Bounds on ground-state correlations in the Hubbard model on the diamond chain at n = 1

Spin-½ electrons move on an infinite one-dimensional lattice with sites A, B and C in each cell. Each cell's bonds, with the far end's cell offset in brackets, are A–B, A–C, B–A(1), C–A(1). Coordination numbers are 4 for A, and 2 for B and C.

  H = −Σ_bonds t T_ij + Σ_sites (U/2) q_i²,

with T_ij = Σ_σ (c†_iσ c_jσ + h.c.) and q_i = n_i − 1. Here t = 1 and U = 12. There is n = 1 electron per site, and e is the ground-state energy per site. What can be proved about ⟨q(B0)²⟩ and ⟨T(A0,B0)⟩ and about other local means, in any ground state averaged over the translations and point symmetries of H? Sites are named by position, so B1 is site B of cell 1.

Bounds and proved ranges are rounded outwards (lower ends down, upper ends up), and a tiny safety margin can shift even round values. Percentages and ratios come from the printed numbers.

Averaging also over spin rotations and the particle–hole symmetry changes none of the means bounded here. The state's expectation values (moments) have the given density, and obey four more kinds of constraint. Minimizing and maximizing a mean over all symmetric moments that do so is a semidefinite program, whose dual certifies the range.

Positivity: ⟨O†O⟩ ≥ 0 for every O on one bond, and for all linear combinations of the following. Operators are taken from windows: those of radius 0 to 5, counted in bonds, around the site B0 hold 1, 3, 8, 10, 14 and 16 sites. The largest supplies c_i; b_i. That of radius 2 supplies S_i; {n_i, n_i²}; c_i c_i; c†_i c_j; c_i c_j; q_i c_j; S_i c_j; c†_i c_j c_j; S_i S_j; S_i c_l; q_i c_l. Here a pair i, j is a bond; l is two bonds from i; b_iσ = (2n_i,−σ − 1)c_iσ; S is the spin. Adjoints and all spin components are included. Positivity is also imposed for all O on the sites A0 B0 C0 A1. These involve 681 moments and give e ≥ −0.2736.

Energy: a ground state lies below every trial state. Uncorrelated sites, filled at random so as to minimize just the on-site terms, have energy 0. A Hartree–Fock state (local spins up to 0.49, a net spin of 0.17 per site) gives e ≤ −0.2176. Matrix-product states of bond dimension 16 and 40 give e ≤ −0.2603 and −0.2605, the last with Sᶻ = 1/2 per cell. So the moments' energy is held below −0.2605.

Stationarity: ⟨[H, O]⟩ = 0 for every number-conserving O. A search among O of low degree gave 15 independent equations with no new moments, raising the bound to −0.2730. Examples follow. We write P_ij = c†_i↑ c†_i↓ c_j↓ c_j↑ + h.c., X_ij = Σ_σ (c†_iσ c_jσ + h.c.)(n_i,−σ − ½), Y_ij = Σ_σ (c†_iσ c_jσ + h.c.)(n_i,−σ − n_j,−σ)², S_ij = ½ c†_i σ c_j + h.c. (σ being the Pauli matrices) and R_kij = c†_k↑ c†_k↓ (c_i↓ c_j↑ + c_j↓ c_i↑) + h.c.
O = Σ_σ (n_i,−σ − ½) c†_iσ c_jσ − h.c., with i = B1, j = A1, gives after merging equivalent terms
  −1 + 2⟨q(B1)²⟩ − ⟨q(A1) q(B1)⟩ + 4⟨S(A1)·S(B1)⟩ + 2⟨P(A1,B1)⟩ + 6⟨Y(A1,B1)⟩ + ⟨X(B1,C1)⟩ + ⟨X(B0,B1)⟩ + ⟨X(C0,B1)⟩ − 0.5⟨q(B1) T(A1,A2)⟩ + 2⟨S(B1)·S(A1,A2)⟩ + ⟨R(B1,A1,A2)⟩ = 0.
From the best trial state's unrounded means these terms are about −1.000, 0.061, 0.014, −1.350, 0.028, 2.161, 0.030, 0.013, 0.013, 0.014, −0.012 and 0.028, which cancel to three decimals. Without stationarity, the moments found at the lowest and highest ⟨q(B0)²⟩ make it −0.56 and 0.49.
O = Σ_σ (n_i,−σ − ½) c†_iσ c_jσ − h.c., with i = A1, j = B1, gives after merging equivalent terms
  −1 + 2⟨q(A1)²⟩ − ⟨q(A1) q(B1)⟩ + 4⟨S(A1)·S(B1)⟩ + 2⟨P(A1,B1)⟩ + 6⟨Y(A1,B1)⟩ + ⟨X(A1,A2)⟩ − 0.5⟨q(A1) T(B1,C1)⟩ + 2⟨S(A1)·S(B1,C1)⟩ + ⟨R(A1,B1,C1)⟩ − 0.5⟨q(A1) T(B0,B1)⟩ + 2⟨S(A1)·S(B0,B1)⟩ + ⟨R(A1,B0,B1)⟩ − 0.5⟨q(A1) T(C0,B1)⟩ + 2⟨S(A1)·S(C0,B1)⟩ + ⟨R(A1,C0,B1)⟩ = 0.
Without stationarity, the moments found at the lowest and highest ⟨q(B0)²⟩ make it −0.53 and 0.44.

Stability: the state is a ground state of H − μN for some chemical potential μ, so ⟨O†[H − μN, O]⟩ ≥ 0. This is imposed for linear combinations of one-site operators from the window of radius 2. Particle–hole symmetry allows μ = 0, so they may add or remove particles. For Hermitian O it is the sum rule ⟨[O, [H, O]]⟩ ≥ 0:
  O = q(B0) gives 2⟨T(A0,B0)⟩ ≥ 0.

The table has the proved ranges as constraints are added, and then as some are weakened again.
constraints | ⟨q(B0)²⟩ | ⟨T(A0,B0)⟩ | seconds
single bonds and energy | 0.0026 to 0.3902 | 0.207 to 1.952 | <0.1
positivity and energy | 0.0198 to 0.0484 | 0.313 to 0.475 | 3
+ stationarity | 0.0286 to 0.0390 | 0.365 to 0.422 | 3
+ stability | 0.0286 to 0.0390 | 0.365 to 0.422 | 3
all four, with the mean-field ceiling −0.2176 | 0.0225 to 0.0506 | 0.297 to 0.454 | 3
no energy ceiling | 0.0000 to 0.0637 | −0.001 to 0.472 | 3
no energy ceiling and no stability | 0.0000 to 1.0000 | −0.742 to 0.748 | 3
For ⟨q(B0)²⟩, stationarity narrows the range by 64%. With no ceiling it is 6.1 times as wide, and there stability cuts 94% of the range. For ⟨T(A0,B0)⟩, stationarity narrows the range by 65%. With no ceiling it is 8.3 times as wide, and there stability cuts 68% of the range.

With all constraints, the proved ranges are these, beside uncertified values.
mean | bonds apart | proved range | best trial state | mean field
⟨q(B0)²⟩ | 0 | 0.0286 to 0.0390 | 0.0305 | 0.0263
⟨q(A0)²⟩ | 0 | 0.055 to 0.074 | 0.058 | 0.052
⟨T(A0,B0)⟩ | 1 | 0.365 to 0.422 | 0.374 | 0.320
⟨S(A0)·S(B0)⟩ | 1 | −0.350 to −0.296 | −0.338 | −0.240
⟨S(B0)·S(C1)⟩ | 2 | −0.018 to 0.238 | 0.205 | 0.237
⟨S(A0)·S(A1)⟩ | 2 | −0.003 to 0.226 | 0.165 | 0.224
⟨S(B0)·S(C0)⟩ | 2 | 0.047 to 0.236 | 0.235 | 0.237
⟨q(A0) q(B0)⟩ | 1 | −0.0185 to −0.0127 | −0.0142 | −0.0128
⟨q(B0) q(C0)⟩ | 2 | −0.0050 to 0.0032 | −0.0007 | −0.0004
⟨q(A0) q(A1)⟩ | 2 | −0.015 to 0.014 | −0.001 | −0.0003
⟨q(B0) q(B1)⟩ | 2 | −0.010 to 0.009 | −0.0003 | −0.00008
⟨P(A0,B0)⟩ | 1 | 0.0132 to 0.0176 | 0.0142 | 0.0128

The sign of the spin correlation is antiferromagnetic for ⟨S(A0)·S(B0)⟩, and ferromagnetic for ⟨S(B0)·S(C0)⟩, and left open for ⟨S(B0)·S(C1)⟩ and ⟨S(A0)·S(A1)⟩. The ranges prove, for instance, ⟨q(A0)²⟩ > ⟨q(B0)²⟩. They exclude the mean-field value of ⟨q(B0)²⟩, ⟨q(A0)²⟩, ⟨T(A0,B0)⟩, ⟨S(A0)·S(B0)⟩, ⟨S(B0)·S(C0)⟩ and ⟨P(A0,B0)⟩. The energy itself is known to 4.8% of the 0.2605 gained over the uncorrelated sites: −0.2730 ≤ e ≤ −0.2605.